Delsarte–Yudin bounds for 48 pure states on ℂP² with the long-range repulsion −√r

N = 48 pure states of a system with 3 levels act as classical particles. Unit vectors x and y have the distance r = √(1 − |⟨x,y⟩|²). The energy E sums −√r over all 1128 pairs, and E₀ is its minimum.

Bounds are rounded outwards (lower ones down, upper ones up). Gaps come from the printed bounds, and shares of the gap are rounded so that they add up.

With t = |⟨x,y⟩|², a pair has f(t) = −(1 − t)^(1/4). The zonal polynomials of ℂP² are P₁ = (3t − 1)/2, P₂ = (10t² − 8t + 1)/3, P₃ = (35t³ − 45t² + 15t − 1)/4, P₄ = (126t⁴ − 224t³ + 126t² − 24t + 1)/5, P₅ = (462t⁵ − 1050t⁴ + 840t³ − 280t² + 35t − 1)/6, … By the addition theorem, each structure factor S_k = 1 + (1/24) Σ_pairs P_k(t) is a sum of squares. For h = Σ c_k P_k,
E = 1152 c₀ − 24 h(1) + Σ_pairs (f − h) + 24 Σ_(k≥1) c_k S_k,
so E₀ ≥ 1152 c₀ − 24 h(1) if h ≤ f and c₁, c₂, … ≥ 0.

Where should h touch f? The uniform moments are ⟨t^j⟩ = 1/3, 1/6, 1/10, 1/15, 1/21, … If S₁ to S_m vanished, a particle's 47 partners would have Σ t^j = 48⟨t^j⟩ − 1 = 15, 7, 19/5, 11/5, 9/7, … up to j = m. Rule m, the Gauss or Radau quadrature for these sums, puts w partners at each root t of a polynomial. As f's derivatives are nonnegative, its Hermite interpolant there is an h ≤ f. Each has c_k ≥ 0, and proves E₀ ≥ 24 Σ w f. The last column is the rule's own 1 + Σ w P_(m+1)(t), which no real configuration can make negative. All entries are calculated from the unrounded t and w.
m | polynomial | t (w) | f(t) | lower bound | S_(m+1)
1 | 47t − 15 | 0.319 (47) | −0.9084 | −1024.7 | −7.4
2 | t(15t − 7) | 0 (14.86), 7/15 (32.14) | −1.000, −0.8546 | −1015.82 | −4.7
3 | 65t² − 46t + 5 | 0.134 (27.21), 0.574 (19.79) | −0.9646, −0.8081 | −1013.762 | −1.2
4 | t(25t² − 20t + 3) | 0 (5.33), 1/5 (25), 3/5 (16.67) | −1.000, −0.9457, −0.7953 | −1013.5533 | 1.4
At m = 5, 35t³ − 15t² − 5t + 1 has a root outside (0, 1). Rule 4 has S₆ = 3.5, S₇ = −1.4, S₈ = 1.2, S₉ = 1.2, S₁₀ = 1.4.

For an explicit h of degree 4, round the nodes to 0, 0.2, 0.2, 0.6, 0.6 (doubled where h is tangent). Calculated unrounded and shown to 7 decimals, f's divided differences are
order 0: −1, −0.9457416, −0.9457416, −0.7952707, −0.7952707
order 1: 0.271292, 0.2955443, 0.3761772, 0.4970442
order 2: 0.1212615, 0.2015824, 0.3021675
order 3: 0.1338681, 0.2514629
order 4: 0.1959912
h = −1 + 0.271292t + 0.1212615t(t − 0.2) + 0.1338681t(t − 0.2)² + 0.1959912t(t − 0.2)²(t − 0.6)
= −1 + 0.2476906t + 0.1225918t² − 0.0621231t³ + 0.1959912t⁴
= −0.8901507 + 0.2653908 P₁ + 0.0884124 P₂ + 0.0327207 P₃ + 0.0077774 P₄.
Here f − h = t(t − 0.2)²(t − 0.6)² f⁽⁵⁾(ξ)/120 ≥ 0, h(1) = −0.495849 and E₀ ≥ −1013.554.

Rule 4 violates S₇ ≥ 0. Linear programs go further, with h ≤ f proved in interval arithmetic.
degree | k > 4 held at S_k ≈ 0 | nearest shells t (w) with w ≥ 0.01, uncertified | lower bound | next S_k ≤ −0.002 (k ≤ 18) | seconds
7 | 7 | 0.035 (8.7), 0.223 (22.14), 0.604 (16.16) | −1013.5408 | S₈ = −0.19 | 0.05
8 | 7, 8 | 0.061 (7.98), 0.23 (20.91), 0.604 (16.07) | −1013.5392 | – | 0.06

The best of 1000 numerical descents has, numerically, 48 inequivalent sites, with t from 0.0002 to 0.696. Its verified energy gives −1013.5392 ≤ E₀ ≤ −1013.4888. Random positions average −1002.67, so the correlation energy (the amount that the upper bound saves) is 10.82. Relative to the correlation energy, the gap is 104% at degree 1, 22% at 2, 2.5% at 3, 0.60% at 4, 0.48% at 7 and 0.47% at 8.

Of the remaining gap of 0.0504, Σ (f − h) supplies 54.7% (all shares are uncertified, and from unrounded values). Here the trial's pairs are assigned to the relaxed optimum's nearest shell in t:
r | partners, relaxed | partners, trial | share of gap
0.629 | 16.1 | 16.79 | 47.3%
0.878 | 20.9 | 16.63 | 6.8%
0.969 | 7.98 | 11.58 | 0.5%
1.000 | 2.03 | 2 | 0.1%
The S_k supply 45.3%. Forbidding P_k at degree 8 adds the last column to the relative gap. A 0 means zero within the solvers' tolerance.
k | c_k | relaxed S_k | trial S_k | share of gap | loss
1 | 0.265 | 0 | 1.8×10⁻⁶ | under 0.1% | 819%
2 | 0.0885 | 0 | 0.00023 | 1.0% | 85%
3 | 0.0328 | 0 | 0.0018 | 2.9% | 20%
4 | 0.00793 | 0 | 0.025 | 9.6% | 1.6%
5 | 0 | 1.7 | 2.1 | 0% | 0
6 | 0 | 2.6 | 1.6 | 0% | 0
7 | 0.000794 | 0 | 0.54 | 20.5% | 0.13%
8 | 0.000390 | 0 | 0.61 | 11.3% | 0.015%

No slack term can exceed the gap, so a ground state has every r ≥ 0.26 (by interval bounds on the last f − h; the trial's least is 0.551) and S₁ ≤ 0.0504/(24c₁) ≤ 0.0080.